A one-dimensional cluster A₃B₂ with contact forces

The real line holds three bosons A of mass 4 and two bosons B of mass 1. H = Σpᵢ²/2mᵢ + Σgᵢⱼδ(xᵢ − xⱼ) over ten pairs (ħ = 1), where g(AA) = −1, g(AB) = −4 and g(BB) = −4. Is A₃B₂ stable, and where is the bottom E of its spectrum?

Decimal bounds, including those on the margin of stability, are rounded outwards (lower ones down, upper ones up). Percentages come from the printed bounds.

A pair of reduced mass μ has the cusp exp(−κ|x|), with κ = −μg: κ(AA) = 1 × 2 = 2, κ(AB) = 4 × 4/5 = 16/5 and κ(BB) = 4 × 1/2 = 2. So A₂ is bound at −½ × 2 × 1 = −1, AB is bound at −½ × 16/5 × 4 = −32/5 and B₂ is bound at −½ × 2 × 4 = −4.

Hall–Post: the internal kinetic energy is the sum of the pairs' relative ones with weights (mᵢ + mⱼ)/14, and each weight divides that pair's energy. That gives E ≥ −3 × 1/(4/7) − 6 × (32/5)/(5/14) − 4/(1/7) = −14077/100 = −140.7700.

Barta: E is at least the least Hψ/ψ of any positive ψ. The product ψ of the ten cusps cancels every δ, and decays in each gap at the rate a = Σκ of the pairs spanning it. With vᵢ = −∂ᵢ ln ψ/mᵢ, the six orderings up to reflection have
ordering | a | v | Hψ/ψ = −Σ½mv² | probability
AAABB | 52/5, 84/5, 96/5, 58/5 | −13/5, −8/5, −3/5, 38/5, 58/5 | −338/25 − 128/25 − 18/25 − 722/25 − 1682/25 = −2888/25 | 0.1597
AABAB | 52/5, 84/5, 78/5, 58/5 | −13/5, −8/5, 6/5, 1, 58/5 | −338/25 − 128/25 − 18/25 − 2 − 1682/25 = −2216/25 | 0.1965
AABBA | 52/5, 84/5, 78/5, 52/5 | −13/5, −8/5, 6/5, 26/5, 13/5 | −338/25 − 128/25 − 18/25 − 338/25 − 338/25 = −232/5 | 0.2192
ABAAB | 52/5, 78/5, 78/5, 58/5 | −13/5, −26/5, 0, 1, 58/5 | −338/25 − 338/25 − 2 − 1682/25 = −2408/25 | 0.2117
ABABA | 52/5, 78/5, 78/5, 52/5 | −13/5, −26/5, 0, 26/5, 13/5 | −338/25 − 338/25 − 338/25 − 338/25 = −1352/25 | 0.1180
BAAAB | 58/5, 78/5, 78/5, 58/5 | −58/5, −1, 0, 1, 58/5 | −1682/25 − 2 − 2 − 1682/25 = −3464/25 | 0.0949
The least value, in BAAAB, proves E ≥ −3464/25 = −138.5600. The probabilities go as 1/Πa, halved for ABABA and BAAAB with no separate mirror image, and averaging with their unrounded values gives E ≤ −85.9552.

The v need not be a gradient. Squaring ∂ᵢ + mᵢvᵢ proves E ≥ −max Σ½mv² whenever the separation speeds of two neighbours, before and after their exchange, add up to at least −2g: 2 for AA, 8 for AB and 8 for BB. The optimum rounds to this, with v reversed and negated in mirror images.
ordering | v | Σ½mv²
AAABB | −2.42, −1.42, −0.42, 6.52, 10.52 | 92.6888
AABAB | −3.06, −2.06, 1.16, 2.22, 10.46 | 92.4498
AABBA | −3.53, −2.53, 0.86, 4.86, 4.62 | 92.592
ABAAB | −3.74, −4.15, 0.63, 1.63, 10.01 | 92.7941
ABABA | −4.23, −4.61, 0, 4.61, 4.23 | 92.8237
BAAAB | −9.41, −1, 0, 1, 9.41 | 92.5481
In AAABB, for instance, AA has 2 × 1 = 2, AB has 6.94 + 1.06 = 8 with AABAB and BB has 2 × 4 = 8. Hence E ≥ −92.8237.

For an upper bound, let the rate in a gap depend freely on the two groups that it separates: a = 13.1 for A–A₂B₂, 10.4 for B–A₃B, 19 for A₂–AB₂, 17.6 for AB–A₂B and 17.6 for B₂–A₃.
ordering | probability | v | Σ½mv² | contacts Σga
AAABB | 0.2007 | −3.275, −1.475, 0.35, 7.2, 10.4 | 106.0 | −13.1 − 19 − 70.4 − 41.6 = −144.1
AABAB | 0.2007 | −3.275, −1.475, 1.4, 1.8, 10.4 | 87.34 | −13.1 − 76 − 70.4 − 41.6 = −201.1
AABBA | 0.1594 | −3.275, −1.475, 1.4, 4.5, 3.275 | 58.36 | −13.1 − 76 − 70.4 − 52.4 = −211.9
ABAAB | 0.2167 | −3.275, −4.5, 0, 1.8, 10.4 | 92.14 | −52.4 − 70.4 − 17.6 − 41.6 = −182
ABABA | 0.0860 | −3.275, −4.5, 0, 4.5, 3.275 | 63.15 | −52.4 − 70.4 − 70.4 − 52.4 = −245.6
BAAAB | 0.1365 | −10.4, −1.8, 0, 1.8, 10.4 | 121.1 | −41.6 − 17.6 − 17.6 − 41.6 = −118.4
The unrounded entries give E ≤ −89.7355, and sums of 3, 8 and 24 such functions, with identical particles told apart and then symmetrized, give −90.0322, −90.5166 and −90.6438 (7.1 s).

Against E ≤ −90.6438, relative gaps are 55% for Hall–Post, 53% for Barta and 2.2% for the unrounded v, whose bound is −92.6367 (20 ms). Uncertified, the optimum's multipliers (and the trial state) give probability 0.217 (0.220) to ABAAB, 0.230 (0.209) to AAABB and 0.202 (0.203) to AABAB, the trial state's three likeliest orderings, while ⟨δ⟩ is 6.02 (6.42) for AA, 6.12 (5.92) for AB and 5.09 (4.93) for BB.

The same bound on the fragments gives thresholds of at least −52.0019 for A + A₂B₂, at least −37.6146 for B + A₃B, at least −25.2151 for AB + A₂B, at least −23.4547 for A₂ + AB₂ and −8 for B₂ + A₃. So A₃B₂ is stable, by at least 38.6419, or about 43% of |E|.